The ground-state spin of Cr₆Fe₂ as a triakis tetrahedron

Sites 1, 2, 3, 4, 6, 7 are Cr³⁺ (s = 3/2); sites 5, 8 are Fe³⁺ (s = 5/2). H = Σ J Sᵢ·Sⱼ over 18 bonds (model values, cm⁻¹):
J = 20 on 2–8, 4–5, 5–6, 5–7, 6–8, 7–8
J = 16 on 1–2, 2–7, 3–4, 4–6
J = 10 on 1–4, 2–3, 2–6, 4–7, 6–7
J = 4 on 1–7, 2–4, 3–6
Without diagonalizing, which total spin from 0 to 14 has the least energy E(S)? M is the total Sᶻ.

Bounds are rounded outwards (lower ones down, upper ones up). Differences and the percentage come from the printed bounds.

Lieb–Mattis fails on the loop 1–2–4–1, with its 3 antiferromagnetic bonds. A best collinear state turns 2, 4, 6, 7 down and frustrates 2–4, 2–6, 2–7, 4–6, 4–7, 6–7, for an energy −733.5 + 2×148.5 = −436.5 and |M| = 2.

S(A) sums the spins on the sites A, and a ⊗ b → c gives the sizes of two spins and of their sum. In a coupled state Sᵢ acts as gᵢS(A) (projection theorem), with g = 1 at first. Joining A to B adds the energy K times the product S(A)·S(B), where K = Σ J gᵢgⱼ over the bonds between them:
  Align S(1,3) to 3: g = 1/2.
  Align S(2,4) to 3: g = 1/2, inner bonds 4×2.25 = 9.
  Align S(5,8) to 5: g = 1/2.
  Align S(6,7) to 3: g = 1/2, inner bonds 10×2.25 = 22.5.
  S(5,8) with S(6,7), 5 ⊗ 3 → 2: product (6 − 30 − 12)/2 = −18, K = 4×20×(1/2)×(1/2) = 20, energy −360; g scales by (30 − 18)/6 = 2 and −1.
  S(1,3) with S(5,6,7,8), 3 ⊗ 2 → 5: product (30 − 12 − 6)/2 = 6, K = 2×4×(−1/2)×(1/2) = −2, energy −12; g scales by (12 + 6)/30 = 3/5 and 2/5.
  S(1,3,5,6,7,8) with S(2,4), 5 ⊗ 3 → 2: product (6 − 30 − 12)/2 = −18, K = 2×16×(3/10)×(1/2) + 2×10×(3/10)×(1/2) + 2×20×(2/5)×(1/2) + 2×10×(−1/5)×(1/2) + 2×16×(−1/5)×(1/2) = 10.6, energy −190.8.
So min E ≤ 9 + 22.5 − 360 − 12 − 190.8 = −531.3, with S = 2. A matrix-product state certifies E(2) ≤ −545.18. Any sector with a lower bound above that is out.

Split H − 81.5M into solvable pieces, whose minima add up to a lower bound. M′ is a piece's own M:
  3 S₁·S₂ − 6M′ is least at 3/2 ⊗ 3/2 → 1: 3×(−2.75) − 6×1 = −14.25; likewise S₃·S₄
  4 S₅·S₇ − 8M′ is least at 5/2 ⊗ 3/2 → 1: 4×(−5.25) − 8×1 = −29; likewise S₆·S₈
  8 S₂·S(1,3) − 28M′ is least at 3/2 ⊗ 3 → 5/2: 8×(−3.5) − 28×(5/2) = −98; likewise S₄·S(1,3)
  3 S₂·S(1,8) − 10.5M′ is least at 3/2 ⊗ 4 → 5/2: 3×(−7.5) − 10.5×(5/2) = −48.75; likewise S₄·S(3,5)
  2 S₆·S(3,8) − 7M′ is least at 3/2 ⊗ 4 → 5/2: 2×(−7.5) − 7×(5/2) = −32.5; likewise S₇·S(1,5)
  1.5 S(2,6,8)² − 7.5M′ is least at spin 3/2: 1.5×3.75 − 7.5×(3/2) = −5.625; likewise S(4,5,7)²
  4.5 S(2,7,8)² − 17M′ is least at spin 3/2: 4.5×3.75 − 17×(3/2) = −8.625; likewise S(4,5,6)²
  S(1,2,4,7)² − 2M′ is least at spin 0: 0 − 2×0 = 0; likewise S(2,3,4,6)²
  2.5 S(2,6,7,8)² − 8.5M′ is least at spin 1: 2.5×2 − 8.5×1 = −3.5; likewise S(4,5,6,7)²
  6 S(5,8)·S(6,7) − 23M′ is least at 5 ⊗ 3 → 3: 6×(−15) − 23×3 = −159
Bonds in several pieces get their full J: 8 + 2×3 + 2 = 16 on 1–2; 8 + 2 = 10 on 1–4; 2×2 = 4 on 1–7, 2–4; 5 + 3 + 2 = 10 on 2–6; 9 + 5 + 2 = 16 on 2–7; 9 + 5 + 2×3 = 20 on 2–8; 9 + 6 + 5 = 20 on 5–6; 6 + 5 + 4 + 3 + 2 = 20 on 5–7; 2×5 = 10 on 6–7 (and bonds equivalent by symmetry). The pieces' fields total 2×28 + 10.5 + 7 + 6 + 2 = 81.5 on 1, 3; 28 + 17 + 10.5 + 8.5 + 7.5 + 6 + 2×2 = 81.5 on 2, 4; 23 + 17 + 10.5 + 8.5 + 8 + 7.5 + 7 = 81.5 on 5, 8; 23 + 17 + 2×8.5 + 8 + 7.5 + 7 + 2 = 81.5 on 6, 7. Subtract the squares' s(s+1) terms, 325. The sum is −2×14.25 − 2×29 − 2×98 − 2×48.75 − 2×32.5 − 2×5.625 − 2×8.625 − 2×3.5 − 159 − 325 = −964.5, so at M = S, E(S) ≥ −964.5 + 81.5S. That reaches −545.18 at S ≈ 5.15, and excludes S ≥ 6.

A moment bound minimizes ⟨H⟩ requiring only ⟨O†O⟩ ≥ 0 for spin polynomials O of a given degree (at degree 3, scalars and vectors on connected sites), and that S² acts as S(S+1) in the moments used. Optimality adds two facts about a sector's lowest state: ⟨[H, Sᵢ·Sⱼ×Sₖ]⟩ = 0, and ⟨[O, [H, O]]⟩ ≥ 0 for O = Σ c Sᵢ·Sⱼ. Certified bounds on E(S) (costs are for S = 2), with a dash where one wasn't run:
S | multiplets | degree 1 (16 moments, <0.1 s) ≥ | degree 2 (230, 0.1 s) ≥ | + optimality (230, 0.3 s) ≥ | + degree 3 (1838, 7 s) ≥ | trial ≤
0 | 524 | −576.51 | −476.52 | – | – | –
1 | 1475 | −635.30 | −510.92 | −510.34 | −506.35 | −505.83
2 | 2165 | −668.04 | −547.33 | −547.00 | −545.24 | −545.18
3 | 2500 | −658.94 | −528.30 | −527.12 | −522.75 | −522.48
4 | 2476 | −630.14 | −490.95 | – | – | –
5 | 2170 | −585.04 | −439.13 | – | – | –
The spins not listed are already excluded.

Degree 1 removes none; degree 2 removes S = 0, 1, 3, 4 and 5. E(2) is enclosed to 0.06 cm⁻¹ (0.011% of 545.18). So the ground state has S = 2, as the collinear state suggests. The lowest level of another spin lies between −522.75 + 545.18 = 22.43 and −522.48 + 545.24 = 22.76 cm⁻¹ higher.

Uncertified mean ⟨Sᶻᵢ⟩ at M = S = 2 in the last relaxation (trial state in brackets): 1.15 (1.15) on {1,3}, −0.95 (−0.95) on {2,4}, 1.66 (1.66) on {5,8}, −0.86 (−0.86) on {6,7}.